Raising a lower bound a few Pauli strings at a time: 6 electrons in 4 orbitals of formaldonitrone with its C–N bond stretched to 1.70 Å

Formaldonitrone (CH₃NO, SMILES C=[NH+][O-]), with its C–N bond stretched from 1.29 to 1.70 Å. It lies in the xy plane. Bond lengths in Å: C–H5 1.07. We keep 6 electrons in 4 localized RHF/cc-pVDZ orbitals, and freeze the other 18. Filled in the mean field: 1 = σ(C–H5), 2 = p(O), 3 = πz(C–N). Empty: 4 = σ*(C–H5).

With 3 up and 3 down electrons there are 16 determinants, which fit in 4 qubits. Qubits 1 and 2 say which orbital has no up electron, as 00, 10, 01 or 11 for orbitals 1 to 4, and qubits 3 and 4 say which has no down electron. In Pauli strings, with rounded coefficients in millihartree and without its constant or any very small terms, H is defined as the average of this sum and its image under the exchange of qubits 1 ↔ 3 and 2 ↔ 4:
15 X1 + 184 Z1 + 12 X2 + 692 Z2 − 35 X1X2 + 15 X1Z2 + 35 Y1Y2 − 12 Z1X2 − 613 Z1Z2 + 4 X1X3 + 48 Z1Z3 − 8 X1X4 − 7 Z1X4 − 76 Z1Z4 + 7 X2X4 + 7 X2Z4 + 44 Z2Z4 − 3 X1X2X3 − 19 X1X2Z3 − 7 X1Z2X3 + 6 X1X2Z4 + 8 X1Z2X4 + 2 Y1Y2X3 − 8 Z1X2X3 − 5 Z1Z2X3 + 19 Y1Y2Z3 + 3 Y1Y2X4 − 6 Y1Y2Z4 + 7 Z1X2Z3 + 100 Z1Z2Z3 + 13 Z1X2X4 − 7 Z1X2Z4 − 12 Z1Z2X4 − 86 Z1Z2Z4 + 38 X1X2X3X4 − 2 X1X2X3Z4 − 75 Y1Y2X3X4 + 3 X1X2Z3X4 + 22 X1X2Z3Z4 + 4 X1Z2X3Z4 + 3 Y1Y2X3Z4 + 8 X1Z2Z3X4 − 5 X1Z2Z3Z4 + 38 Y1Y2Y3Y4 − 22 Y1Y2Z3Z4 + 7 Z1X2Z3X4 + 12 Z1X2Z3Z4 + 134 Z1Z2Z3Z4

E₀ is the lowest eigenvalue of this H. Its energy is linear in the moments, the expectation values of Pauli strings. As H is real, we can take the state to be real, so that strings with an odd number of Y's have moment zero. We also average the state over the exchange, so that a string and its image have the same moment. Minimizing ⟨H⟩ over all values of the moments that meet a chosen set of necessary conditions is a semidefinite program, and gives a lower bound (the moment or sum-of-squares hierarchy, or bootstrap).

The conditions that we impose are:
- Box bounds: every moment is within ±1.
- The square O†O has ⟨O†O⟩ ≥ 0 for every real combination O of the operators in a chosen basis, so that their moment matrix ⟨A†B⟩ is positive semidefinite. The basis can hold 1 and any string on one or two qubits, times i if it has an odd number of Y's. Products follow from X² = Y² = Z² = 1, XY = iZ, YZ = iX and ZX = iY. A moment enters the program when it first appears in H or in a condition, so a larger basis can bring new unknowns. So we test a candidate on the known part of its matrix, leaving out the operators whose products with it are new moments.

This H is small enough to diagonalize, so we do that first. To make a trial state, we take the main kets of the exact lowest state, and optimize and round their amplitudes. This trial state, which we don't normalize, gives an upper bound. Its kets give the qubits in order, with Z = 1 on 0 and Z = −1 on 1.
ψ = 50|1111⟩ − 4|0000⟩
Its energy is U ≈ −1365.687, and its correlation energy, counted from its first ket, is 12.7. By the gap we mean U minus the lower bound, and by a gain or loss a rise or fall of the lower bound. We also use E₀ to judge our progress and decide when to stop.

We start with these operators in the basis:
Basis: 1
The bound is then −2498.

At each step we look for single operators or small groups that would rule out the current minimizer, and shortlist them, mainly by cheap estimates that use ψ. We try each candidate by solving again, and keep the one that raises the bound most per operator. Those that we show or work through are picked afterwards: the winner, and a sample that favours large gains and violations. Choices are made before rounding, and ties or very near ties are broken arbitrarily. Gains, losses and computed bounds follow from the rounded gaps, so a very small gain or loss shows as zero. Moments, matrix entries, weights and other diagnostics are each rounded from unrounded values, so they can disagree in the last digits, or show as zero when small. Numbers are computed in floating point unless they are called proved. Proved bounds are rounded outwards, and the windows between them come from the printed numbers, as do percentages. By the minimizer we mean the optimal moments, taken near their analytic centre if they aren't unique.

In tables, O combines the new operators, and perhaps some already in the basis, so that its square has a negative average at the minimizer.

Steps 1 to 3, showing only what we keep:
step | gap | add | O | ⟨O†O⟩ | in ψ | gain
1 | 1132 | Z2, Z1Z4 | Z2 − Z1Z4 + 1 | −3.0 | 1.0 | 152
2 | 980 | Z1Z3, Z2Z4 | Z2 + Z1Z3 + Z2Z4 + 1 | −8.0 | 4.1 | 472
3 | 508 | iX1Y2 | Z2 − iX1Y2 + Z1Z3 | −3.0 | 1.0 | 63

The dual solution is a certificate: it writes ⟨H⟩ as the bound plus nonnegative terms, such as weighted squares. A term's slack is its value in ψ, so the slacks add up to the gap and show where the bound, or ψ, falls short. In a tight certificate, an operator's square can therefore have a large weight only if the operator nearly annihilates ψ. A certificate's split into squares isn't unique, so squares that we quote in different places can come from different splits.

Step 4. The gap is 445. We try 50 candidates, and show 10.
Terms with most slack, taking at most one from each block: 75(1 − ⟨Y1Y2X3X4⟩) has 63; 35(1 + ⟨Y1Y2⟩) has 35; 38(1 + ⟨X1X2X3X4⟩) has 32.
(a) The minimizer has ⟨Y1Y2⟩ = −1 (0.00 in ψ; coefficient 35 in ⟨H⟩, counting every term with this moment), ⟨X1X2Z3⟩ = 1 (0.00 in ψ; coefficient −19 in ⟨H⟩) and ⟨Z1Z2Z3⟩ = −0.98. For O = Z2 − iY1X2 + Z1Z3,
⟨O†O⟩ = 3 + 2⟨Y1Y2⟩ + 2⟨Z1Z2Z3⟩ − 2⟨X1X2Z3⟩ = 3.00 − 2.00 − 1.96 − 2.00 = −2.96, against 1.0 in ψ.
Adding iY1X2 would constrain ⟨Y1Y2⟩ and ⟨X1X2Z3⟩, whose box-bound terms have slack 35 + 19 = 54. It gains 52.
(b) The minimizer has ⟨Z1Z3⟩ = 0.99. For O = Z1Z3 − 0.7 iY3X4 − 0.7,
⟨O†O⟩ = 1.98 − 1.4⟨X1X2Z3⟩ − 1.4⟨Z1Z3⟩ = 1.98 − 1.40 − 1.39 = −0.81, against 0.58 in ψ.
Adding iY3X4 would bring in the new moment ⟨X1Y2Y3X4⟩, and constrain ⟨X1X2Z3⟩, whose box-bound term has slack 19. It gains 15.
Gains from other candidates: X2 → 27; iY1X2 and Z1X2 → 92; Z1X3 → 23; X1Z4 → 15; Z1X4 → 31; Z2Z3 → 20; iX2Y4 → 13; iZ3Y4 → 14.
We keep iY1X2.

Step 5. The gap is 393. We try 50 candidates, and show 12.
(a) The minimizer has ⟨X1X3⟩ = −1 (0.00 in ψ; coefficient 4 in ⟨H⟩) and ⟨Z1Z2⟩ = 1.00. For O = Z1Z3 − 0.7 Y1Y3 − 0.7 Z1Z4,
⟨O†O⟩ = 1.98 + 1.4⟨X1X3⟩ − 1.4⟨Z1Z2⟩ = 1.98 − 1.40 − 1.40 = −0.82, against 0.58 in ψ.
Adding Y1Y3 would bring in 4 new moments, and constrain ⟨X1X3⟩, whose box-bound term has slack 4. It gains 4.
(b) The minimizer has ⟨X1⟩ = −1 (0.00 in ψ; coefficient 15 in ⟨H⟩), ⟨X1Z2⟩ = −1 (0.00 in ψ; coefficient 15 in ⟨H⟩) and ⟨Z2⟩ = −1.00. For O = X1 + Z2 + 1,
⟨O†O⟩ = 3 + 2⟨X1Z2⟩ + 2⟨X1⟩ + 2⟨Z2⟩ = 3.00 − 2.00 − 2.00 − 2.00 = −3.00, against 1.0 in ψ.
Adding X1 would bring in the new moment ⟨X1Z2Z4⟩, and constrain ⟨X1⟩, ⟨X1Z2⟩ and ⟨Z1X2⟩, whose box-bound terms have slack 15 + 15 + 12 = 42. It gains 41.
Gains from other candidates: X1, Z2X4 and Z3X4 → 105; X1Z2 → 41; Z1X2 → 40; iZ1Y2 and iY2Z4 → 53; iZ1Y3 → 15; iX1Y4 → 8; X2Z3 and X2Z4 → 38; Z2X3 → 37; X2Z4 → 31; iZ3Y4 → 14.
We keep X1.

Step 6. The gap is 352. We try 50 candidates, and show 10.
The off-diagonal moments that lower the minimizer's energy most, relative to ψ, are ⟨Y1Y2X3X4⟩ = 1 (0.16 in ψ; coefficient −75 in ⟨H⟩), ⟨X1X2X3X4⟩ = −1 (−0.16 in ψ; coefficient 38 in ⟨H⟩) and ⟨Y1Y2Y3Y4⟩ = −1 (−0.16 in ψ; coefficient 38 in ⟨H⟩).
The minimizer has ⟨X2⟩ = −1 (0.00 in ψ; coefficient 12 in ⟨H⟩), ⟨Z1X4⟩ = 1 (0.00 in ψ; coefficient −7 in ⟨H⟩), ⟨Z1X2Z4⟩ = 1 (0.00 in ψ; coefficient −7 in ⟨H⟩), ⟨Z1Z4⟩ = 1.00, ⟨Z1Z2Z3⟩ = −0.98 and ⟨Z1X2Z3Z4⟩ = −1. For O = Z2 + Z1Z3 + Z2X4 − Z3X4,
⟨O†O⟩ = 4 + 2⟨Z1Z2Z3⟩ + 2⟨X2⟩ − 2⟨Z1X2Z4⟩ + 2⟨Z1X2Z3Z4⟩ − 2⟨Z1X4⟩ − 2⟨Z1Z4⟩ = 4.00 (diagonal) − 11.96 (cross terms) = −7.96, against 0.03 in ψ.
Adding Z2X4 and Z3X4 would bring in the new moment ⟨X1X2X4⟩, and constrain ⟨X2⟩, ⟨Z1X2Z3Z4⟩, ⟨X1Z2X4⟩, ⟨Z1X2X3⟩ and 4 more, whose box-bound terms have slack 12 + 12 + 8 + 8 + 24 = 64. They gain 64, and separately they gain 34 and 15.
Other candidates:
add | O | ⟨O†O⟩ | in ψ | gain
Z1, Z2X4, Z3X4 | Z1 − Z2 − Z2X4 + Z3X4 | −8.0 | 0 | 85
X4 | Z2 + X4 + 1 | −3.0 | 1.0 | 26
X4, Z2X4 | Z2 + X4 + Z2X4 + 1 | −8.0 | 0.05 | 42
X4, Z2X4, Z3X4 | Z2 + Z1Z3 + Z2X4 + 0.7 X4 − 0.7 Z3X4 | −9.4 | 0.19 | 72
iY4 | iY4 − Z1Z4 + Z2Z4 | −3.0 | 1.0 | 13
iY1X3 | iY1X3 − Z1Z4 − 0.6 iY1X2 + 0.6 Z1Z3 | −1.7 | 1.5 | 14
Z1X4 | Z2 − Z1X4 + 1 | −3.0 | 1.0 | 18
Z1X4, X2X3, Z2X4 | Z1X4 + 0.8 X2X3 − 0.8 Z2X4 − 1 | −5.1 | 1.7 | 85
Z2X4 | Z2 + Z2X4 + 1 | −3.0 | 1.0 | 34
We keep Z2X4. The new certificate has Z2X4 in the square of Z2 + Z1Z3 − 0.83 Z1Z4 + 0.69 Z2X4 + …, with weight 8.7, and its cross terms with Z2X4 supply all of the coefficient 12 of ⟨X2⟩ in ⟨H⟩.

Step 7. The gap is 318. We try 50 candidates, and show 12.
(a) The minimizer has ⟨X1Z2X4⟩ = −0.99 (0.00 in ψ; coefficient 8 in ⟨H⟩), ⟨Z1X2X4⟩ = −1 (0.00 in ψ; coefficient 13 in ⟨H⟩), ⟨Y1Y2⟩ = −0.08, ⟨X1X2Z3⟩ = 0.10 and ⟨Z1Z2Z3⟩ = −0.97. For O = Z2 + X1X4 − 0.7 iY1X2 + 0.6 Z1Z3,
⟨O†O⟩ = 2.85 + 2⟨X1Z2X4⟩ + 1.4⟨Y1Y2⟩ + 1.2⟨Z1Z2Z3⟩ + 1.4⟨Z1X2X4⟩ − 0.84⟨X1X2Z3⟩ = 2.85 − 1.98 − 0.11 − 1.16 − 1.40 − 0.08 = −1.88, against 1.7 in ψ.
Adding X1X4 would bring in the new moment ⟨Y1Y4⟩, and constrain ⟨Z1X2X4⟩ and ⟨X1X4⟩, whose box-bound terms have slack 13 + 8 = 21. It gains 27.
(b) The minimizer has ⟨Z1X2X3⟩ = 1 (0.00 in ψ; coefficient −8 in ⟨H⟩) and ⟨Z1Z4⟩ = 1.00. For O = X1 + Z2X4 − Z3X4,
⟨O†O⟩ = 3 + 2⟨X1Z2X4⟩ − 2⟨Z1X2X3⟩ − 2⟨Z1Z4⟩ = 3.00 − 1.98 − 2.00 − 2.00 = −2.98, against 1.0 in ψ.
Adding Z3X4 would constrain ⟨Z1X2X3⟩, ⟨Z1X4⟩ and ⟨Z1X2Z4⟩, whose box-bound terms have slack 8 + 7 + 7 = 22. It gains 30.
Gains from other candidates: X2 → 14; Z1Z2 → 8; X1Z3 → 26; Y1Y3 → 4; Z1X3 → 17; iY1X4 → 19; Z1X4 → 24; iZ1Y4 → 13; iZ2Y4 → 19; iZ3Y4 → 20.
We keep Z3X4. To see why Z3X4 and Z2X4 go together, note that Z3X4|1111⟩ = Z2X4|1111⟩. So this ket of ψ is annihilated by Z3X4 − Z2X4. Its square averages to 0 in ψ, against 1.0 for Z3X4 alone. The new certificate has Z3X4 in the square of Z2X4 − 0.98 Z3X4 + 0.15 X1 + 0.19 + …, with weight 27, and its cross terms with Z3X4 supply all of the coefficient −8 of ⟨Z1X2X3⟩ in ⟨H⟩.

Step 8. The gap is 288.2. We try 50 candidates, and show 13.
Terms with most slack: 75(1 − ⟨Y1Y2X3X4⟩) has 63; 38(1 + ⟨X1X2X3X4⟩) has 32; 38(1 + ⟨Y1Y2Y3Y4⟩) has 32.
(a) The minimizer has ⟨X1X2X3⟩ = 1 (0.00 in ψ; coefficient −3 in ⟨H⟩) and ⟨Z1Z4⟩ = 0.99. For O = Z3X4 − 0.7 iX1Y3 − 0.7 Z2X4,
⟨O†O⟩ = 1.98 − 1.4⟨X1X2X3⟩ − 1.4⟨Z1Z4⟩ = 1.98 − 1.40 − 1.39 = −0.81, against 0.58 in ψ.
Adding iX1Y3 would bring in the new moments ⟨Y1Y4⟩ and ⟨Y1Z2Y3⟩, and constrain ⟨X1X2X3⟩, whose box-bound term has slack 3. It gains 2.9.
(b) The minimizer has ⟨Z1Z2X3⟩ = 1 (0.00 in ψ; coefficient −5 in ⟨H⟩), ⟨X1Z2Z3Z4⟩ = 1 (0.00 in ψ; coefficient −5 in ⟨H⟩) and ⟨Z2⟩ = −1.00. For O = Z2 − Z1X3 + Z2Z4,
⟨O†O⟩ = 3 − 2⟨Z1Z2X3⟩ + 2⟨Z2⟩ − 2⟨X1Z2Z3Z4⟩ = 3.00 − 2.00 − 2.00 − 2.00 = −3.00, against 1.0 in ψ.
Adding Z1X3 would bring in the new moment ⟨X1Z3⟩, and constrain ⟨X1X2Z3Z4⟩, ⟨Z1Z2X3⟩, ⟨X1Z2Z3Z4⟩, ⟨X1X2X3⟩ and ⟨Y1Y2X3⟩, whose box-bound terms have slack 22 + 5 + 5 + 3 + 2 = 37. It gains 29.4.
Gains from other candidates: Z1 → 20.9; X3 → 1.1; X1X2, X1X4 and X2X3 → 56.3; Y1Y2 → 3.6; X1Z3 → 28.1; iX1Y4 → 4.7; X2X3 → 24.1; iY2Z3 → 23.3; iZ2Y3 → 4.9; Y2Y4 → 6.8; iZ2Y4 → 12.3.
We keep Z1X3.

Step 9. The gap is 258.8. We try 50 candidates, and show 8.
Off the diagonal, the energy is lowered most by ⟨Y1Y2X3X4⟩ = 1 (0.16 in ψ; coefficient −75 in ⟨H⟩), ⟨X1X2X3X4⟩ = −1 (−0.16 in ψ; coefficient 38 in ⟨H⟩), ⟨Y1Y2Y3Y4⟩ = −1 (−0.16 in ψ; coefficient 38 in ⟨H⟩) and ⟨Y1Y2Z3Z4⟩ = 1 (0.00 in ψ; coefficient −22 in ⟨H⟩).
add | O | ⟨O†O⟩ | in ψ | gain
Z1, X1Z2, X2X4 | Z2X4 − Z3X4 − 0.9 Z1 − 0.8 X1Z2 − 0.3 X2X4 | −5.8 | 1.5 | 67.3
X3 | X3 + 0.7 X1 + 0.7 Z1X3 | −0.82 | 0.60 | 11.4
X1Z2 | X1Z2 − Z2X4 + Z3X4 | −2.9 | 1.0 | 15.7
X1Z3 | X1Z3 + Z2X4 − Z3X4 | −2.9 | 1.0 | 22.6
iZ1Y3 | Z1X3 − 0.7 iX1Y2 − 0.7 iZ1Y3 | −0.81 | 0.60 | 6.8
Y1Y4 | Z1Z4 − 0.7 Z1Z3 + 0.7 Y1Y4 | −0.81 | 0.58 | 7.9
X2X3 | Z1Z4 + X2X3 − 1 | −2.9 | 1.0 | 24.0
iX2Y3 | Z1X3 − 0.7 iX1Y2 − 0.7 iX2Y3 | −0.81 | 2.0 | 3.0
We keep X2X3.

Step 10. The gap is 234.8. We try 50 candidates, and show 9.
add | O | ⟨O†O⟩ | in ψ | gain
Z1 | Z1 − Z2X4 + Z3X4 | −3.0 | 1.0 | 22.1
X1X2 | X1X2 − 0.6 iY1X2 + 0.6 X2X3 + 0.6 Z3X4 | −1.5 | 0.90 | 13.7
X1X2, X1X4 | X1X2 + X1X4 − 0.8 iY1X2 + 0.8 X2X3 | −5.1 | 1.4 | 34.3
X1X2, X1X4, iY1X4 | X1X2 − iY1X2 + X1X4 − iY1X4 | −8.0 | 0.05 | 67.4
iX2Y3 | iX2Y3 − 0.7 Z1X3 − 0.7 X2X3 | −0.80 | 0.60 | 9.3
iX2Y3, X3X4, iY3X4 | X2X3 − iX2Y3 + X3X4 − iY3X4 | −8.0 | 0.05 | 30.0
iY2Z3 | iY2Z3 − Z2Z4 + 0.6 Z1Z3 + 0.6 Z2X4 | −1.7 | 1.5 | 22.8
iX2Y4 | Z1Z4 + iX2Y4 − 0.6 Z2Z4 + 0.6 Z3X4 | −1.7 | 1.5 | 24.1
iY3Z4 | iY3Z4 − 0.7 Z1X3 + 0.7 X2X3 | −0.78 | 0.60 | 13.8
We keep iX2Y4. The new certificate has iX2Y4 in the square of Z1Z4 − 0.95 Z2X4 + 0.92 Z3X4 + 0.14 iX2Y4 + …, with weight 48, and its cross terms with iX2Y4 supply all of the coefficient 13 of ⟨Z1X2X4⟩ in ⟨H⟩.

Step 11. The gap is 210.7. We try 50 candidates, and show 9.
(a) The minimizer has ⟨X2X4⟩ = −1 (0.00 in ψ; coefficient 7 in ⟨H⟩), ⟨X1X2Z3X4⟩ = −1 (0.00 in ψ; coefficient 3 in ⟨H⟩), ⟨Z2⟩ = −0.99 and ⟨X1Z3⟩ = −0.11. For O = X2X4 + 0.6 Z1X3 − 0.6 iX2Y4 + 0.6,
⟨O†O⟩ = 2.08 + 1.2⟨X1X2Z3X4⟩ + 1.2⟨Z2⟩ + 1.2⟨X2X4⟩ + 0.72⟨X1Z3⟩ = 2.08 − 1.20 − 1.19 − 1.20 − 0.08 = −1.59, against 0.90 in ψ.
Adding X2X4 would constrain ⟨X2X4⟩, ⟨Z1X2Z3X4⟩ and ⟨X1X2Z3X4⟩, whose box-bound terms have slack 7 + 7 + 3 = 17. It gains 19.1.
(b) The minimizer has ⟨Y1Y2Z3Z4⟩ = 1 (0.00 in ψ; coefficient −22 in ⟨H⟩), ⟨Y1Y2⟩ = −0.10 and ⟨Z1Z2⟩ = 0.99. For O = Z3Z4 − 0.7 Y1Y2 − 0.7,
⟨O†O⟩ = 1.98 − 1.4⟨Y1Y2Z3Z4⟩ − 1.4⟨Z1Z2⟩ + 0.98⟨Y1Y2⟩ = 1.98 − 1.40 − 1.39 − 0.10 = −0.91, against 0.58 in ψ.
Adding Y1Y2 and Z3Z4 would bring in the new moments ⟨Y1Z2Y4⟩ and ⟨Y1Y2Z3X4⟩, and constrain ⟨Y1Y2Z3Z4⟩ and ⟨Z1⟩, whose box-bound terms have slack 22 + 2 = 24. They gain 31.3, and separately they gain 6.9 and 1.4.
Gains from other candidates: iY2 → 6.7; X1X2, X1X4 and X3X4 → 57.0; X1X3 → 9.4; X1Z4 → 4.0; iZ2Y3 → 4.3; iZ2Y4 → 2.7; Y3Y4 → 1.5.
We keep X2X4. Note that X2X4|1111⟩ = iX2Y4|1111⟩. So this ket of ψ is annihilated by X2X4 − iX2Y4. Its square averages to 0.025 in ψ, against 1.0 for X2X4 alone. The new certificate has X2X4 in the square of X2X4 − iX2Y4 − 0.13 Z1Z4 + 0.07 Z1Z3 + …, with weight 48, and its cross terms with X2X4 supply all of the coefficient 7 of ⟨Z1X2Z3X4⟩ in ⟨H⟩.

Step 12. The gap is 191.6. We try 51 candidates, and show 12.
Terms with most slack: 75(1 − ⟨Y1Y2X3X4⟩) has 63; 38(1 + ⟨X1X2X3X4⟩) has 32; 38(1 + ⟨Y1Y2Y3Y4⟩) has 32.
(a) The minimizer has ⟨Y1Y2X3X4⟩ = 1 (0.16 in ψ; coefficient −75 in ⟨H⟩) and ⟨Z2⟩ = −0.99. For O = iX2Y4 − 0.7 iX1Y3 − 0.7 X2X4,
⟨O†O⟩ = 1.98 − 1.4⟨Y1Y2X3X4⟩ + 1.4⟨Z2⟩ = 1.98 − 1.40 − 1.39 = −0.81, against 0.38 in ψ.
Adding iX1Y3 would bring in the new moment ⟨Y1Z2Y3⟩, and constrain ⟨Y1Y2X3X4⟩, whose box-bound term has slack 63. It gains 65.0.
(b) The minimizer has ⟨X1X3⟩ = −1 (0.00 in ψ; coefficient 4 in ⟨H⟩), ⟨X1X2X3Z4⟩ = 1 (0.00 in ψ; coefficient −2 in ⟨H⟩), ⟨X1X2X3X4⟩ = −1 (−0.16 in ψ; coefficient 38 in ⟨H⟩), ⟨X2X4⟩ = 0.00 and ⟨X2Z4⟩ = 0.05. For O = X1X3 + 0.6 X2X4 − 0.6 Z2X4 + 0.6,
⟨O†O⟩ = 2.08 + 1.2⟨X1X2X3X4⟩ − 1.2⟨X1X2X3Z4⟩ + 1.2⟨X1X3⟩ + 0.72⟨X2X4⟩ − 0.72⟨X2Z4⟩ = 2.08 − 1.20 − 1.20 − 1.20 + 0.00 − 0.04 = −1.56, against 1.9 in ψ.
Adding X1X3 would bring in the new moment ⟨Y1Y3⟩, and constrain ⟨X1X2X3X4⟩, ⟨X1X3⟩, ⟨X1Z2X3Z4⟩ and ⟨X1X2X3Z4⟩, whose box-bound terms have slack 32 + 4 + 4 + 2 = 42. It gains 44.2.
Gains from other candidates: iY3 → 3.8; X4 → 8.6; iY1Z3 → 0.6; X1X4 → 3.8; iY2X3 → 4.9; Z2X3 → 3.7; iZ2Y3 → 3.3; iZ2Y4 → 1.5; X3Z4 → 5.7; iZ3Y4 → 7.7.
We keep iX1Y3.

Step 13. The gap is 126.6. We try 50 candidates, and show 9.
Off the diagonal, the energy is lowered most by ⟨X1X2X3X4⟩ = −1 (−0.16 in ψ; coefficient 38 in ⟨H⟩), ⟨Y1Y2Y3Y4⟩ = −1 (−0.16 in ψ; coefficient 38 in ⟨H⟩) and ⟨Y1Y2Z3Z4⟩ = 1 (0.00 in ψ; coefficient −22 in ⟨H⟩).
add | O | ⟨O†O⟩ | in ψ | gain
iY2 | iX1Y2 − iY1X2 − 0.9 Z2Z4 + 0.8 Z1Z4 + 0.3 iY2 | −0.053 | 0.10 | 0.7
X4 | X4 + 0.7 Z1Z3 + 0.7 Z3X4 | −0.87 | 0.60 | 10.4
Y1Y2, Z3Z4 | Z3Z4 − 0.7 Y1Y2 − 0.7 | −0.90 | 0.58 | 30.8
Z1Z2 | Z1Z2 + 0.8 Z2 + 0.5 Z2Z4 + 0.2 Z2X4 − 0.6 | −0.068 | 0.068 | 4.8
X1X3 | X1X3 − 0.6 iX1Y3 − 0.6 Z2X4 + 0.6 | −1.6 | 0.90 | 48.8
iY1X3 | Z1Z4 − 0.5 Z1Z3 − 0.5 Z2Z4 − 0.4 iY1X3 + 0.3 iX1Y3 | −0.026 | 0.010 | 0.5
X1X4 | X1X4 + X2X3 − 0.9 X2X4 + 0.9 iX2Y4 | −0.41 | 1.7 | 4.3
iY1Z4 | Z1Z3 − Z1Z4 − 0.8 iY1Z4 − 0.7 X1 | −0.30 | 0.010 | 1.3
iY3Z4 | Z1X3 + Z2X4 − 0.8 iY3Z4 − 0.8 Z3X4 | −0.29 | 0.10 | 2.3
We keep X1X3. Note that X1X3|1111⟩ = iX1Y3|1111⟩. So this ket of ψ is annihilated by X1X3 − iX1Y3. Its square averages to 0.025 in ψ, against 1.0 for X1X3 alone. The new certificate has X1X3 in the square of X1X3 − 0.98 iX1Y3 + 0.2 X2X4 − 0.11 X2X3 + …, with weight 94, and its cross terms with X1X3 supply all of the coefficient 38 of ⟨X1X2X3X4⟩ in ⟨H⟩.

Step 14. The gap is 77.8. We try 51 candidates, and show 9.
Terms with most slack: 38(1 + ⟨Y1Y2Y3Y4⟩) has 32; 22(1 − ⟨Y1Y2Z3Z4⟩) has 22.
Off the diagonal, the energy is lowered most by ⟨Y1Y2Y3Y4⟩ = −1 (−0.16 in ψ; coefficient 38 in ⟨H⟩), ⟨Y1Y2Z3Z4⟩ = 1 (0.00 in ψ; coefficient −22 in ⟨H⟩), ⟨X1X2Z3Z4⟩ = −0.40 (0.00 in ψ; coefficient 22 in ⟨H⟩) and ⟨Z1X2Z3⟩ = −1 (0.00 in ψ; coefficient 7 in ⟨H⟩).
add | O | ⟨O†O⟩ | in ψ | gain
X4 | X4 + Z1Z3 − 0.6 Z1Z4 + 0.6 Z2X4 | −1.7 | 0.34 | 9.8
X1X2 | X2X4 − 0.9 X1X2 − 0.9 iX2Y4 + 0.8 iX1Y2 + 0.2 X1X3 | −0.12 | 0.038 | 1.9
Y1Y2, Y3Y4 | Y1Y2 + 0.7 iY1X2 + 0.7 Y3Y4 | −0.79 | 0.38 | 32.7
Y1Y2, Y3Y4, Z3Z4 | Y1Y2 + 0.6 iY1X2 + 0.6 Y3Y4 − 0.6 Z3Z4 | −1.5 | 0.70 | 56.6
Z1Z2 | Z1Z2 + 0.2 Z2X4 − 1 | −0.045 | 0.040 | 1.2
iY1Z4 | Z1Z3 − 0.9 Z1Z4 − 0.7 iY1Z4 − 0.6 X1 | −0.23 | 0.020 | 0.9
iY2Z4 | Z2 + 0.5 Z1Z4 + 0.5 X2X4 − 0.5 iX2Y4 − 0.3 iY2Z4 + 0.5 | −0.058 | 0.12 | 0.8
iY3Z4 | Z1X3 + 0.9 Z2X4 − 0.8 iY3Z4 − 0.7 Z3X4 | −0.50 | 0.10 | 4.6
iZ3Y4 | Z1Z4 + iZ3Y4 − 0.6 Z1Z3 − 0.6 Z3X4 | −1.7 | 0.34 | 8.7
We keep Y1Y2, Y3Y4 and Z3Z4. Note that Y1Y2|1111⟩ = −iY1X2|1111⟩. So this ket of ψ is annihilated by Y1Y2 + iY1X2. Its square averages to 0.025 in ψ, against 1.0 for Y1Y2 alone. The new certificate has Y1Y2 in the square of Y1Y2 + 0.81 iY1X2 − 0.53 Z2 + 0.23 Y3Y4 + …, with weight 83, and its cross terms with Y1Y2 supply all of the coefficient 38 of ⟨Y1Y2Y3Y4⟩ in ⟨H⟩.

Step 15. The gap is 21.18. We try 50 candidates, and show 12.
Terms with most slack: 7.0(1 + ⟨Z1X2Z3⟩) has 7; the square of Z2X4 − 0.89 Z3X4 + 0.42 Z1X3 + 0.38 Z2 + … with weight 26 has 5; 3.0(1 + ⟨Y1Y2X3Z4⟩) has 3.0.
(a) The minimizer has ⟨Z1X2Z3⟩ = −1 (0.00 in ψ; coefficient 7 in ⟨H⟩), ⟨Z2⟩ = −0.97, ⟨Z1Z2⟩ = 1.00 and ⟨Z1X2Z3Z4⟩ = −0.06. For O = X4 + Z1Z3 − 0.6 Z1Z4 + 0.6 Z2X4,
⟨O†O⟩ = 2.72 + 2⟨Z1X2Z3⟩ + 1.2⟨Z2⟩ − 1.2⟨Z1Z2⟩ + 1.2⟨Z1X2Z3Z4⟩ = 2.72 − 2.00 − 1.16 − 1.20 − 0.07 = −1.71, against 0.34 in ψ.
Adding X4 would constrain ⟨Z1X2Z3⟩, whose box-bound term has slack 7.0. It gains 11.40.
(b) The minimizer has ⟨Z1⟩ = −0.97 and ⟨Z1X2⟩ = 0.02. For O = iZ1Y3 − 0.7 Z1X3 − 0.7 X2X3,
⟨O†O⟩ = 1.98 + 1.4⟨Z1⟩ + 1.4⟨Z1X2Z3⟩ + 0.98⟨Z1X2⟩ = 1.98 − 1.36 − 1.40 + 0.02 = −0.76, against 0.60 in ψ.
Adding iZ1Y3 would bring in the new moments ⟨X1Y2Y3⟩ and ⟨X1Z2Z3⟩, and constrain ⟨Z1X2Z3⟩, whose box-bound term has slack 7.0. It gains 13.63.
Gains from other candidates: X1Z2 → 3.58; iY1Z2 → 0.53; iY1X3 → 4.08; Y1Y3 → 3.73; iZ1Y4 → 11.71; iX2Y3 → 5.50; iY2X4 → 6.59; iZ2Y4 → 7.52; X3Z4 → 8.50; iZ3Y4 → 11.70.
We keep iZ1Y3. Note that iZ1Y3|1111⟩ = Z1X3|1111⟩. So this ket of ψ is annihilated by iZ1Y3 − Z1X3. Its square averages to 0.025 in ψ, against 1.0 for iZ1Y3 alone. The new certificate has iZ1Y3 in the square of Z1X3 − iZ1Y3 + 0.42 Z2X4 + 0.13 X2X3 + …, with weight 26, and its cross terms with iZ1Y3 supply all of the coefficient 7 of ⟨Z1X2Z3⟩ in ⟨H⟩.

Steps 16 to 18, showing only what we keep:
step | gap | add | O | ⟨O†O⟩ | in ψ | gain
16 | 7.55 | iZ2Y4 | iZ2Y4 + 0.7 iX1Y3 − 0.7 Z2X4 | −0.79 | 0.60 | 4.18
17 | 3.37 | X3X4 | X3X4 − 0.9 iZ1Y3 + 0.9 Y3Y4 + 0.8 Z1X3 | −0.29 | 0.038 | 1.49
18 | 1.877 | iY2X4 | X2X4 − 0.5 iX2Y4 − 0.5 iY2X4 + 0.2 X1X3 | −0.022 | 0.0018 | 1.029

With 22 operators added, the bound is −1366.535 and the gap is 0.848. We stop here to keep the program small.

Putting every allowed operator into the basis would leave a gap of 0.160.

To see which of the first 17 choices still matter, we take each out of the final basis in turn:
operators | gain when added | loss if removed now
Z2, Z1Z4 | 152 | 298.1
Z1Z3, Z2Z4 | 472 | 319
iX1Y2 | 63 | 19.20
iY1X2 | 52 | 4.07
X1 | 41 | 0.010
Z2X4 | 34 | 39.1
Z3X4 | 30 | 2.21
Z1X3 | 29.4 | 30.8
X2X3 | 24.0 | 7.95
iX2Y4 | 24.1 | 14.15
X2X4 | 19.1 | 43.2
iX1Y3 | 65.0 | 3.41
X1X3 | 48.8 | 43.0
Y1Y2, Y3Y4, Z3Z4 | 56.6 | 40.0
iZ1Y3 | 13.63 | 10.03
iZ2Y4 | 4.18 | 3.10
X3X4 | 1.49 | 1.134

The sum-of-squares certificate for the conditions that we chose, rounded to rational numbers and verified in exact arithmetic, proves E₀ ≥ −1366.535. These are some of its main squares:
weight | operator | slack
247 | X2X4 − 0.57 iX2Y4 − 0.43 iY2X4 + 0.1 iX1Y3 + … | 0.10
226 | Z1Z3 − 0.92 Z1Z4 + 0.3 Z2Z4 + 0.22 Z2 + … | 0.41
161 | Y1Y2 + 0.55 iY1X2 − 0.49 Z2Z4 + 0.43 iX1Y2 + … | 0.13
29 | Z3X4 − 0.92 Z2X4 − 0.42 Z1X3 + 0.4 iZ1Y3 + … | 0.14
18 | iX1Y3 − 0.99 X1X3 − 0.75 iX2Y4 + 0.57 iY2X4 + … | 0.03
13 | Z3Z4 + 0.44 Z2Z4 + 0.38 Y3Y4 − 1.27 + … | 0.02

With the trial state, we have proved −1366.535 ≤ E₀ ≤ −1365.686, a window of 0.849, or 6.7% of ψ's correlation energy. Our earlier diagonalization gave E₀ ≈ −1365.847, so the lower bound is off by 0.688 and the upper by 0.161.